# Bounds from the two-particle reduced Hamiltonian: two B–S π bonds and one lone pair of BS⁻ at 1.48 Å

BS⁻, with its nuclei 1.48 Å apart along z. We keep 6 electrons in 5 localized RHF/cc-pVDZ orbitals, and freeze the other 16. Filled in the mean field: 1 = πx(B–S), 2 = πy(B–S), 3 = sp(B). Empty: 4 = πx*(B–S), 5 = πy*(B–S).

H = Σ h_pq E_pq + ½ Σ (pq|rs) (E_pq E_rs − δ_qr E_ps), where E_pq = a†_p↑ a_q↑ + a†_p↓ a_q↓. It is defined by these rounded integrals, in units of 10 millihartree, with h_pq = h_qp and (pq|rs) = (qp|rs) = (rs|pq). Any others are zero.
h11 = −187, h22 = −187, h33 = −160, h44 = −156, h55 = −156, h14 = −2, h25 = −2
(11|11) = 43, (11|22) = 38, (11|33) = 26, (11|44) = 35, (11|55) = 33, (22|22) = 43, (22|33) = 26, (22|44) = 33, (22|55) = 35, (33|33) = 47, (33|44) = 40, (33|55) = 40, (44|44) = 44, (44|55) = 40, (55|55) = 44
(12|12) = 2, (13|13) = 1, (14|14) = 7, (15|15) = 1, (23|23) = 1, (24|24) = 1, (25|25) = 7, (34|34) = 6, (35|35) = 6, (45|45) = 2
(11|14) = −4, (11|25) = −3, (22|14) = −3, (22|25) = −4, (33|14) = 7, (33|25) = 7, (44|14) = 5, (44|25) = 4, (55|14) = 4, (55|25) = 5
(12|45) = 1, (13|34) = 2, (14|25) = 5, (15|24) = 1, (23|35) = 2

Proved bounds are rounded outwards, and the gaps between them come from the printed numbers. Means, estimates and other approximate numbers below are rounded one at a time, so a list of them can miss its exact total in the last digit, and one that shows as zero may just be small. The bounds and gains that are used to compare choices come from unrounded coefficients, so a proof with rounded ones can differ from them. Choices that are combined are tuned again together, so their gains do not simply add.

The aim is to bound the lowest energy E of 6 electrons from below, with a proof that diagonalizes only a two-particle matrix.

## A trial state

H is small enough to diagonalize numerically, so we use the ground state and its energy to choose a short trial state, allowing up to nine configurations and 36 determinants in all. For an upper bound, mix these configurations, where |0↑22↓⟩ means a†_2↑ a†_3↑ a†_3↓ a†_4↑ a†_4↓ a†_5↓ acting on the vacuum, and so on:
φ1 = |22200⟩
φ2 = |22020⟩ + |22002⟩
φ3 = |20202⟩ + |02220⟩
φ4 = |↑↑2↓↓⟩ − |↑↓2↓↑⟩ − |↓↑2↑↓⟩ + |↓↓2↑↑⟩
φ5 = |↑02↓2⟩ − |↓02↑2⟩ + |0↑22↓⟩ − |0↓22↑⟩
The determinant |22200⟩ has the energy −2·187 − 2·187 − 2·160 + 43 + 43 + 47 + 4·38 + 4·26 + 4·26 − 2·2 − 2·1 − 2·1 = −583. By the Slater–Condon rules, the lower triangle of ⟨φi|H + 583|φj⟩ is
φ1: 0
φ2: 12, 118
φ3: 14, 2, 182
φ4: −18, 0, −36, 396
φ5: 0, 0, 56, −128, 664
Take ψ = 100 φ1 − 10 φ2 − 7 φ3 + 4 φ4 + φ5. Then ⟨ψ|H + 583|ψ⟩ = −29794 and ⟨ψ|ψ⟩ = 10366, so E ≤ −583 − 29794/10366 ≤ −585.87.

## Putting every pair in the lowest pair state

Each of N particles belongs to N − 1 pairs, so H is the sum over all pairs of M/(N − 1), where M = h(1) + h(2) + (N − 1) v(1, 2) is Coleman's reduced Hamiltonian for two particles, and v is the repulsion. If M's lowest eigenvalue is m, then M − m is a sum of projectors on pair states, each of which contributes the square of an operator that removes a pair. There are N(N − 1)/2 pairs, so E ≥ N m/2.

Write s12 for the singlet pair state of orbitals 1 and 2, t12 for their triplets, and so on. The diagonal of M is 2 h_pp + (N − 1)(pp|pp) for s_pp, and h_pp + h_qq + (N − 1)((pp|qq) ± (pq|pq)) for s_pq and t_pq. All eigenvalues below include the off-diagonal elements too, and were bounded in exact arithmetic.

With N = 6 electrons, the diagonal is
s11 −159, s12 −174, s13 −212, s14 −133, s15 −173, s22 −159, s23 −212, s24 −173, s25 −133, s33 −85, s34 −86, s35 −86, s44 −92, s45 −102, s55 −92
t12 −194, t13 −222, t14 −203, t15 −183, t23 −222, t24 −183, t25 −203, t34 −146, t35 −146, t45 −122
Its lowest singlet and triplet eigenvalues are at least −225.28 and −228.42, so E ≥ −3·228.42 = −685.26.

The same can be done with the 4 holes. The completely filled state has the energy −155. Holes repel each other as electrons do, and their one-particle matrix is minus the Fock matrix of that state, h′_pq = −h_pq − Σ_r (2 (pq|rr) − (pr|rq)):
h′11 = −109, h′22 = −109, h′33 = −137, h′44 = −168, h′55 = −168, h′14 = −13, h′25 = −13

With N = 4 holes, the diagonal is
s11 −89, s12 −98, s13 −165, s14 −151, s15 −175, s22 −89, s23 −165, s24 −175, s25 −151, s33 −133, s34 −167, s35 −167, s44 −204, s45 −210, s55 −204
t12 −110, t13 −171, t14 −193, t15 −181, t23 −171, t24 −181, t25 −193, t34 −203, t35 −203, t45 −222
Its lowest singlet and triplet eigenvalues are at least −214.15 and −223.35, so E ≥ −155 − 2·223.35 = −601.7.

Holes do better, so go on with holes. The bound is still about 15.8 below the upper bound.

## Limits on how the pairs can be distributed

From now on let s12 and t12 also stand for the mean numbers of hole pairs in those states, and n1 for the mean number of holes in orbital 1. Counting pairs gives 3 n1 = 2 s11 + Σ_q (s1q + t1q), over q ≠ 1. The bound lets all 6 pairs sit in one state, which fermions can't do. None of these quantities can be negative:
- 3 − Σ s, summed over all singlet states, which is half the excess of the total spin squared over its least value.
- 1 − n_p + s_pp, 2 − n_p − n_q + 2 s_pq and 6 − 3 n_p − 3 n_q + 2 t_pq, from squaring the operators that add a pair of holes (the D condition).
- n_p − 2 s_pp, n_p + s_pq − t_pq and 3 n_p − 3 s_pq − t_pq, from squaring the operators that flip a spin in p, or move a particle from p to q without or with a spin matrix (the G condition).
Subtracting any positive multiples of them from H only lowers it, and changes only the diagonal of M and a constant. Subtracting x s_pq or x t_pq lowers that element by 3x, and subtracting x n_p lowers each element by x for each of its particles in p.

Optimizing all 71 quantities together shows that they could raise the bound to about −591.91 (computed, not proved), and we look for a short proof that comes close to that. We add a few quantities at a time, and stop when the rest would close little of the gap to the upper bound.

## Round 1

The bound so far would be reached by about these numbers of pairs, after sharing out any under 0.1 among the rest:
t45 = 6
They imply n ≈ (0.00, 0.00, 0.00, 2.00, 2.00), against (0.02, 0.02, 0.04, 1.96, 1.96) in ψ. By itself a quantity can help only if it is negative for these numbers, and it can be used most heavily if it is nearly zero in ψ. Each table has a selection of the quantities not yet subtracted. Of those that are clearly negative, it has up to seven that are most negative compared with their effect on M, and any with Σ s. Of those that are clearly positive, it has the one that is smallest in ψ. The last column is what each quantity would add alone, with the best multiples (computed, not proved).

| quantity | for these numbers | in ψ | gain |
| --- | --- | --- | --- |
| 3 − Σ s | 3.00 | 0.00 | 0.0 |
| 1 − n4 + s44 | −1.00 | 0.01 | 5.3 |
| 1 − n5 + s55 | −1.00 | 0.01 | 5.3 |
| 2 − n4 − n5 + 2 s45 | −2.00 | 0.00 | 3.4 |
| n4 + s45 − t45 | −4.00 | 0.03 | 6.9 |
| n5 + s45 − t45 | −4.00 | 0.03 | 6.9 |

Optimizing these together, and leaving out those that add little, leads us to subtract
2.9(1 − n4 + s44) + 1.7(n5 + s45 − t45)

This leaves the constant 2.9 to pay, and the diagonal of M becomes
s11 −89, s12 −98, s13 −165, s14 −148.1, s15 −176.7, s22 −89, s23 −165, s24 −172.1, s25 −152.7, s33 −133, s34 −164.1, s35 −168.7, s44 −206.9, s45 −213.9, s55 −207.4
t12 −110, t13 −171, t14 −190.1, t15 −182.7, t23 −171, t24 −178.1, t25 −194.7, t34 −200.1, t35 −204.7, t45 −215.7
Its lowest singlet and triplet eigenvalues are at least −217.11 and −217.16, so E ≥ −155 − 2·217.16 − 2.9 = −592.22.

## Where the slack is

As we saw, all the quantities together give about −591.91. They only change the diagonal of M. The full D, Q and G conditions, whose squares also mix different orbitals, would give about −586.16 with the same limit on the spin (both computed, not proved).

The lower bound is at most 6.35 below the upper bound. Evaluating each nonnegative part in ψ shows where that slack lies.

| part | slack |
| --- | --- |
| 2.9(1 − n4 + s44) | 0.04 |
| 1.7(n5 + s45 − t45) | 0.05 |
| the pairs above the lowest eigenvalue of M | 6.25 |
| rounding of the total and of the rows above | 0.01 |

## Result

So −592.22 ≤ E ≤ −585.87 is proved for this Hamiltonian. The window is 6.35 wide (about 64 millihartree). Diagonalizing in floating point gives E ≈ −586.03, which isn't part of the proof.

# The same method for two empty orbitals and three lone pairs of BS⁻ at 2.30 Å

BS⁻, with its nuclei 2.30 Å apart along z. We keep 6 electrons in 5 localized RHF/cc-pVDZ orbitals, and freeze the other 16. Filled in the mean field: 1 = px(S), 2 = py(S), 3 = s(B). Empty: 4 = px(B), 5 = py(B).

H = Σ h_pq E_pq + ½ Σ (pq|rs) (E_pq E_rs − δ_qr E_ps), where E_pq = a†_p↑ a_q↑ + a†_p↓ a_q↓. It is defined by these rounded integrals, in units of 10 millihartree, with h_pq = h_qp and (pq|rs) = (qp|rs) = (rs|pq). Any others are zero.
h11 = −162, h22 = −162, h33 = −153, h44 = −140, h55 = −140, h14 = 4, h25 = 4
(11|11) = 41, (11|22) = 37, (11|33) = 20, (11|44) = 25, (11|55) = 24, (22|22) = 41, (22|33) = 20, (22|44) = 24, (22|55) = 25, (33|33) = 48, (33|44) = 43, (33|55) = 43, (44|44) = 45, (44|55) = 41, (55|55) = 45
(12|12) = 2, (14|14) = 4, (25|25) = 4, (34|34) = 8, (35|35) = 8, (45|45) = 2
(11|14) = −6, (11|25) = −5, (22|14) = −5, (22|25) = −6, (33|14) = 6, (33|25) = 6, (44|14) = 5, (44|25) = 4, (55|14) = 4, (55|25) = 5
(12|15) = −1, (12|24) = −1, (13|34) = 2, (14|25) = 3, (23|35) = 2

The aim is to bound the lowest energy E of 6 electrons from below, with a proof that diagonalizes only a two-particle matrix.

## A trial state

H is small enough to diagonalize numerically, so we use the ground state and its energy to choose a short trial state, allowing up to nine configurations and 36 determinants in all. For an upper bound, mix these configurations, where |2↑20↓⟩ means a†_1↑ a†_1↓ a†_2↑ a†_3↑ a†_3↓ a†_5↓ acting on the vacuum, and so on:
φ1 = |22200⟩
φ2 = |22020⟩ + |22002⟩
φ3 = |↑↑2↓↓⟩ − |↑↓2↓↑⟩ − |↓↑2↑↓⟩ + |↓↓2↑↑⟩
φ4 = |20202⟩ + |02220⟩
φ5 = |2↑20↓⟩ − |2↓20↑⟩ + |↑22↓0⟩ − |↓22↑0⟩
The determinant |22200⟩ has the energy −2·162 − 2·162 − 2·153 + 41 + 41 + 48 + 4·37 + 4·20 + 4·20 − 2·2 = −520. By the Slater–Condon rules, the lower triangle of ⟨φi|H + 520|φj⟩ is
φ1: 0
φ2: 16, 106
φ3: −12, 0, 304
φ4: 8, 0, −24, 152
φ5: −4, −8, −60, 40, 120
Take ψ = 20 φ1 − 3 φ2 + φ3 − φ4 + φ5. Then ⟨ψ|H + 520|ψ⟩ = −1454 and ⟨ψ|ψ⟩ = 428, so E ≤ −520 − 1454/428 ≤ −523.39.

## Putting every pair in the lowest pair state

All eigenvalues below include the off-diagonal elements too, and were bounded in exact arithmetic.

With N = 6 electrons, the diagonal is
s11 −119, s12 −129, s13 −215, s14 −157, s15 −182, s22 −119, s23 −215, s24 −182, s25 −157, s33 −66, s34 −38, s35 −38, s44 −55, s45 −65, s55 −55
t12 −149, t13 −215, t14 −197, t15 −182, t23 −215, t24 −182, t25 −197, t34 −118, t35 −118, t45 −85
Its lowest singlet and triplet eigenvalues are at least −225.34 and −220.62, so E ≥ −3·225.34 = −676.02.

The same can be done with the 4 holes. The completely filled state has the energy −142. Holes repel each other as electrons do, and their one-particle matrix is minus the Fock matrix of that state, h′_pq = −h_pq − Σ_r (2 (pq|rr) − (pr|rq)):
h′11 = −85, h′22 = −85, h′33 = −131, h′44 = −157, h′55 = −157, h′14 = −12, h′25 = −12

With N = 4 holes, the diagonal is
s11 −47, s12 −53, s13 −156, s14 −155, s15 −170, s22 −47, s23 −156, s24 −170, s25 −155, s33 −118, s34 −135, s35 −135, s44 −179, s45 −185, s55 −179
t12 −65, t13 −156, t14 −179, t15 −170, t23 −156, t24 −170, t25 −179, t34 −183, t35 −183, t45 −197
Its lowest singlet and triplet eigenvalues are at least −190.22 and −197.8, so E ≥ −142 − 2·197.8 = −537.6.

Holes do better, so go on with holes. The bound is still about 14.2 below the upper bound.

## Limits on how the pairs can be distributed

From now on let s12 and t12 also stand for the mean numbers of hole pairs in those states, and n1 for the mean number of holes in orbital 1. Counting pairs gives 3 n1 = 2 s11 + Σ_q (s1q + t1q), over q ≠ 1. None of these quantities can be negative:
- 3 − Σ s, summed over all singlet states, which is half the excess of the total spin squared over its least value.
- 1 − n_p + s_pp, 2 − n_p − n_q + 2 s_pq and 6 − 3 n_p − 3 n_q + 2 t_pq, from squaring the operators that add a pair of holes (the D condition).
- n_p − 2 s_pp, n_p + s_pq − t_pq and 3 n_p − 3 s_pq − t_pq, from squaring the operators that flip a spin in p, or move a particle from p to q without or with a spin matrix (the G condition).
Subtracting x s_pq or x t_pq lowers that element by 3x, and subtracting x n_p lowers each element by x for each of its particles in p.

Optimizing all 71 quantities together shows that they could raise the bound to about −527.31 (computed, not proved), and we look for a short proof that comes close to that.

## Round 1

The bound so far would be reached by about these numbers of pairs, after sharing out any under 0.1 among the rest:
t45 = 6
They imply n ≈ (0.00, 0.00, 0.00, 2.00, 2.00), against (0.02, 0.02, 0.08, 1.94, 1.94) in ψ. The last column is what each quantity would add alone, with the best multiples (computed, not proved).

| quantity | for these numbers | in ψ | gain |
| --- | --- | --- | --- |
| 3 − Σ s | 3.00 | 0.00 | 0.0 |
| 1 − n4 + s44 | −1.00 | 0.02 | 4.4 |
| 1 − n5 + s55 | −1.00 | 0.02 | 4.4 |
| 2 − n4 − n5 + 2 s45 | −2.00 | 0.00 | 3.9 |
| n4 + s45 − t45 | −4.00 | 0.06 | 7.8 |
| n5 + s45 − t45 | −4.00 | 0.06 | 7.8 |

Optimizing these together, and leaving out those that add little, leads us to subtract
1.5(1 − n4 + s44) + 0.7(n4 + s45 − t45) + 1.3(n5 + s45 − t45)

This leaves the constant 1.5 to pay, and the diagonal of M becomes
s11 −47, s12 −53, s13 −156, s14 −154.2, s15 −171.3, s22 −47, s23 −156, s24 −169.2, s25 −156.3, s33 −118, s34 −134.2, s35 −136.3, s44 −181.9, s45 −191.5, s55 −181.6
t12 −65, t13 −156, t14 −178.2, t15 −171.3, t23 −156, t24 −169.2, t25 −180.3, t34 −182.2, t35 −184.3, t45 −191.5
Its lowest singlet and triplet eigenvalues are at least −192.5 and −192.4, so E ≥ −142 − 2·192.5 − 1.5 = −528.5.

## Round 2

The bound so far would be reached by about these numbers of pairs, after sharing out any under 0.1 among the rest:
s33 = 0.33, s44 = 0.88, s45 = 1.01, s55 = 0.87, t45 = 2.91
They imply n ≈ (0.00, 0.00, 0.22, 1.89, 1.89).

| quantity | for these numbers | in ψ | gain |
| --- | --- | --- | --- |
| 3 − Σ s | −0.09 | 0.00 | 0.2 |
| n3 − 2 s33 | −0.44 | 0.00 | 1.0 |
| 2 − n3 − n4 + 2 s34 | −0.11 | 0.02 | 0.2 |
| 6 − 3 n3 − 3 n4 + 2 t34 | −0.34 | 0.06 | 0.2 |
| 6 − 3 n3 − 3 n5 + 2 t35 | −0.32 | 0.06 | 0.1 |
| 2 − n4 − n5 + 2 s45 | 0.24 | 0.00 | 0.0 |
| 3 n4 − 3 s45 − t45 | −0.26 | 0.17 | 0.1 |
| 3 n5 − 3 s45 − t45 | −0.28 | 0.17 | 0.1 |

Optimizing these together with the ones subtracted earlier, and leaving out those that add little, leads us to subtract, in all,
6.8(n3 − 2 s33) + 2.5(1 − n4 + s44) + 0.4(n4 + s45 − t45) + 1.6(n5 + s45 − t45)

This leaves the constant 2.5 to pay, and the diagonal of M becomes
s11 −47, s12 −53, s13 −162.8, s14 −152.9, s15 −171.6, s22 −47, s23 −162.8, s24 −167.9, s25 −156.6, s33 −90.8, s34 −139.7, s35 −143.4, s44 −182.3, s45 −190.5, s55 −182.2
t12 −65, t13 −162.8, t14 −176.9, t15 −171.6, t23 −162.8, t24 −167.9, t25 −180.6, t34 −187.7, t35 −191.4, t45 −190.5
Its lowest singlet and triplet eigenvalues are at least −191.52 and −191.42, so E ≥ −142 − 2·191.52 − 2.5 = −527.54.

## Where the slack is

As we saw, all the quantities together give about −527.31. They only change the diagonal of M. The full D, Q and G conditions, whose squares also mix different orbitals, would give about −523.83 with the same limit on the spin (both computed, not proved).

The lower bound is at most 4.15 below the upper bound.

| part | slack |
| --- | --- |
| 6.8(n3 − 2 s33) | 0.00 |
| 2.5(1 − n4 + s44) | 0.06 |
| 0.4(n4 + s45 − t45) | 0.02 |
| 1.6(n5 + s45 − t45) | 0.09 |
| the pairs above the lowest eigenvalue of M | 3.97 |
| rounding of the total and of the rows above | 0.01 |

## Result

So −527.54 ≤ E ≤ −523.39 is proved for this Hamiltonian. The window is 4.15 wide (about 42 millihartree). Diagonalizing in floating point gives E ≈ −523.64, which isn't part of the proof.

# The same method for two empty orbitals and three lone pairs of BS⁻ at 3.25 Å

BS⁻, with its nuclei 3.25 Å apart along z. We keep 6 electrons in 5 localized RHF/cc-pVDZ orbitals, and freeze the other 16. Filled in the mean field: 1 = px(S), 2 = py(S), 3 = s(B). Empty: 4 = px(B), 5 = py(B).

H = Σ h_pq E_pq + ½ Σ (pq|rs) (E_pq E_rs − δ_qr E_ps), where E_pq = a†_p↑ a_q↑ + a†_p↓ a_q↓. It is defined by these rounded integrals, in units of 10 millihartree, with h_pq = h_qp and (pq|rs) = (qp|rs) = (rs|pq). Any others are zero.
h11 = −161, h22 = −161, h33 = −138, h44 = −117, h55 = −117, h14 = 3, h25 = 3
(11|11) = 45, (11|22) = 40, (11|33) = 15, (11|44) = 16, (11|55) = 16, (22|22) = 45, (22|33) = 15, (22|44) = 16, (22|55) = 16, (33|33) = 47, (33|44) = 45, (33|55) = 45, (44|44) = 48, (44|55) = 43, (55|55) = 48
(12|12) = 2, (34|34) = 9, (35|35) = 9, (45|45) = 2
(11|14) = −2, (11|25) = −2, (22|14) = −2, (22|25) = −2, (33|14) = 2, (33|25) = 2, (44|14) = 2, (44|25) = 2, (55|14) = 2, (55|25) = 2
(13|34) = 1, (23|35) = 1

The aim is to bound the lowest energy E of 6 electrons from below, with a proof that diagonalizes only a two-particle matrix.

## A trial state

H is small enough to diagonalize numerically, so we use the ground state and its energy to choose a short trial state, allowing up to nine configurations and 36 determinants in all. For an upper bound, mix these configurations, where |22200⟩ means a†_1↑ a†_1↓ a†_2↑ a†_2↓ a†_3↑ a†_3↓ acting on the vacuum, and so on:
φ1 = |22200⟩
φ2 = |22020⟩ + |22002⟩
The determinant |22200⟩ has the energy −2·161 − 2·161 − 2·138 + 45 + 45 + 47 + 4·40 + 4·15 + 4·15 − 2·2 = −507. By the Slater–Condon rules, the lower triangle of ⟨φi|H + 507|φj⟩ is
φ1: 0
φ2: 18, 106
Take ψ = 20 φ1 − 3 φ2. Then ⟨ψ|H + 507|ψ⟩ = −1206 and ⟨ψ|ψ⟩ = 418, so E ≤ −507 − 1206/418 ≤ −509.88.

## Putting every pair in the lowest pair state

All eigenvalues below include the off-diagonal elements too, and were bounded in exact arithmetic.

With N = 6 electrons, the diagonal is
s11 −97, s12 −112, s13 −224, s14 −198, s15 −198, s22 −97, s23 −224, s24 −198, s25 −198, s33 −41, s34 15, s35 15, s44 6, s45 −9, s55 6
t12 −132, t13 −224, t14 −198, t15 −198, t23 −224, t24 −198, t25 −198, t34 −75, t35 −75, t45 −29
Its lowest singlet and triplet eigenvalues are at least −225.35 and −224.43, so E ≥ −3·225.35 = −676.05.

The same can be done with the 4 holes. The completely filled state has the energy −131. Holes repel each other as electrons do, and their one-particle matrix is minus the Fock matrix of that state, h′_pq = −h_pq − Σ_r (2 (pq|rr) − (pr|rq)):
h′11 = −56, h′22 = −56, h′33 = −131, h′44 = −160, h′55 = −160, h′14 = −6, h′25 = −6

With N = 4 holes, the diagonal is
s11 23, s12 14, s13 −142, s14 −168, s15 −168, s22 23, s23 −142, s24 −168, s25 −168, s33 −121, s34 −129, s35 −129, s44 −176, s45 −185, s55 −176
t12 2, t13 −142, t14 −168, t15 −168, t23 −142, t24 −168, t25 −168, t34 −183, t35 −183, t45 −197
Its lowest singlet and triplet eigenvalues are at least −191.26 and −197, so E ≥ −131 − 2·197 = −525.

Holes do better, so go on with holes. The bound is still about 15.1 below the upper bound.

## Limits on how the pairs can be distributed

From now on let s12 and t12 also stand for the mean numbers of hole pairs in those states, and n1 for the mean number of holes in orbital 1. Counting pairs gives 3 n1 = 2 s11 + Σ_q (s1q + t1q), over q ≠ 1. None of these quantities can be negative:
- 3 − Σ s, summed over all singlet states, which is half the excess of the total spin squared over its least value.
- 1 − n_p + s_pp, 2 − n_p − n_q + 2 s_pq and 6 − 3 n_p − 3 n_q + 2 t_pq, from squaring the operators that add a pair of holes (the D condition).
- n_p − 2 s_pp, n_p + s_pq − t_pq and 3 n_p − 3 s_pq − t_pq, from squaring the operators that flip a spin in p, or move a particle from p to q without or with a spin matrix (the G condition).
Subtracting x s_pq or x t_pq lowers that element by 3x, and subtracting x n_p lowers each element by x for each of its particles in p.

Optimizing all 71 quantities together shows that they could raise the bound to about −511.00 (computed, not proved), and we look for a short proof that comes close to that.

## Round 1

The bound so far would be reached by about these numbers of pairs, after sharing out any under 0.1 among the rest:
t45 = 6
They imply n ≈ (0.00, 0.00, 0.00, 2.00, 2.00), against (0.00, 0.00, 0.09, 1.96, 1.96) in ψ. The last column is what each quantity would add alone, with the best multiples (computed, not proved).

| quantity | for these numbers | in ψ | gain |
| --- | --- | --- | --- |
| 3 − Σ s | 3.00 | 0.00 | 0.0 |
| 1 − n4 + s44 | −1.00 | 0.02 | 4.0 |
| 1 − n5 + s55 | −1.00 | 0.02 | 4.0 |
| 2 − n4 − n5 + 2 s45 | −2.00 | 0.00 | 4.0 |
| n4 + s45 − t45 | −4.00 | 0.04 | 7.9 |
| n5 + s45 − t45 | −4.00 | 0.04 | 7.9 |

Optimizing these together, and leaving out those that add little, leads us to subtract
3.2(3 − Σ s) + 3.9(1 − n4 + s44) + 0.9(n4 + s45 − t45) + 2.7(n5 + s45 − t45)

This leaves the constant 13.5 to pay, and the diagonal of M becomes
s11 32.6, s12 23.6, s13 −132.4, s14 −155.4, s15 −161.1, s22 32.6, s23 −132.4, s24 −155.4, s25 −161.1, s33 −111.4, s34 −116.4, s35 −122.1, s44 −172.1, s45 −185.9, s55 −171.8
t12 2, t13 −142, t14 −165, t15 −170.7, t23 −142, t24 −165, t25 −170.7, t34 −180, t35 −185.7, t45 −185.9
Its lowest singlet and triplet eigenvalues are at least −185.9 and −185.91, so E ≥ −131 − 2·185.91 − 13.5 = −516.32.

## Round 2

The bound so far would be reached by about these numbers of pairs, after sharing out any under 0.1 among the rest:
s33 = 0.43, s44 = 0.83, s45 = 1, s55 = 0.73, t35 = 0.18, t45 = 2.83
They imply n ≈ (0.00, 0.00, 0.35, 1.83, 1.82).

| quantity | for these numbers | in ψ | gain |
| --- | --- | --- | --- |
| n3 − 2 s33 | −0.51 | 0.00 | 2.3 |
| n4 − 2 s44 | 0.17 | 0.00 | 0.0 |
| 1 − n5 + s55 | −0.09 | 0.02 | 0.3 |
| 2 − n3 − n4 + 2 s34 | −0.18 | 0.00 | 1.1 |
| 6 − 3 n3 − 3 n4 + 2 t34 | −0.53 | 0.00 | 0.6 |
| 2 − n3 − n5 + 2 s35 | −0.17 | 0.00 | 0.4 |
| 3 n4 − 3 s45 − t45 | −0.34 | 0.13 | 0.4 |
| 3 n5 − 3 s45 − t45 | −0.36 | 0.13 | 0.4 |

Optimizing these together with the ones subtracted earlier, and leaving out those that add little, leads us to subtract, in all,
10.3(n3 − 2 s33) + 6(1 − n4 + s44) + 9.6(2 − n3 − n4 + 2 s34) + 8.6(2 − n3 − n5 + 2 s35) + 2(n5 + s45 − t45)

This leaves the constant 42.4 to pay, and the diagonal of M becomes
s11 23, s12 14, s13 −134.1, s14 −152.4, s15 −161.4, s22 23, s23 −134.1, s24 −152.4, s25 −161.4, s33 −43.4, s34 −163.1, s35 −166.1, s44 −162.8, s45 −168.8, s55 −162.8
t12 2, t13 −134.1, t14 −152.4, t15 −161.4, t23 −134.1, t24 −152.4, t25 −161.4, t34 −159.5, t35 −168.5, t45 −168.8
Its lowest singlet and triplet eigenvalues are at least −168.83 and −168.8, so E ≥ −131 − 2·168.83 − 42.4 = −511.06.

## Where the slack is

As we saw, all the quantities together give about −511.00. They only change the diagonal of M. The full D, Q and G conditions, whose squares also mix different orbitals, would give about −509.91 with the same limit on the spin (both computed, not proved).

The lower bound is at most 1.18 below the upper bound.

| part | slack |
| --- | --- |
| 10.3(n3 − 2 s33) | 0.00 |
| 6(1 − n4 + s44) | 0.13 |
| 9.6(2 − n3 − n4 + 2 s34) | 0.00 |
| 8.6(2 − n3 − n5 + 2 s35) | 0.00 |
| 2(n5 + s45 − t45) | 0.09 |
| the pairs above the lowest eigenvalue of M | 0.96 |

## Result

So −511.06 ≤ E ≤ −509.88 is proved for this Hamiltonian. The window is 1.18 wide (about 12 millihartree). Diagonalizing in floating point gives E ≈ −509.91, which isn't part of the proof.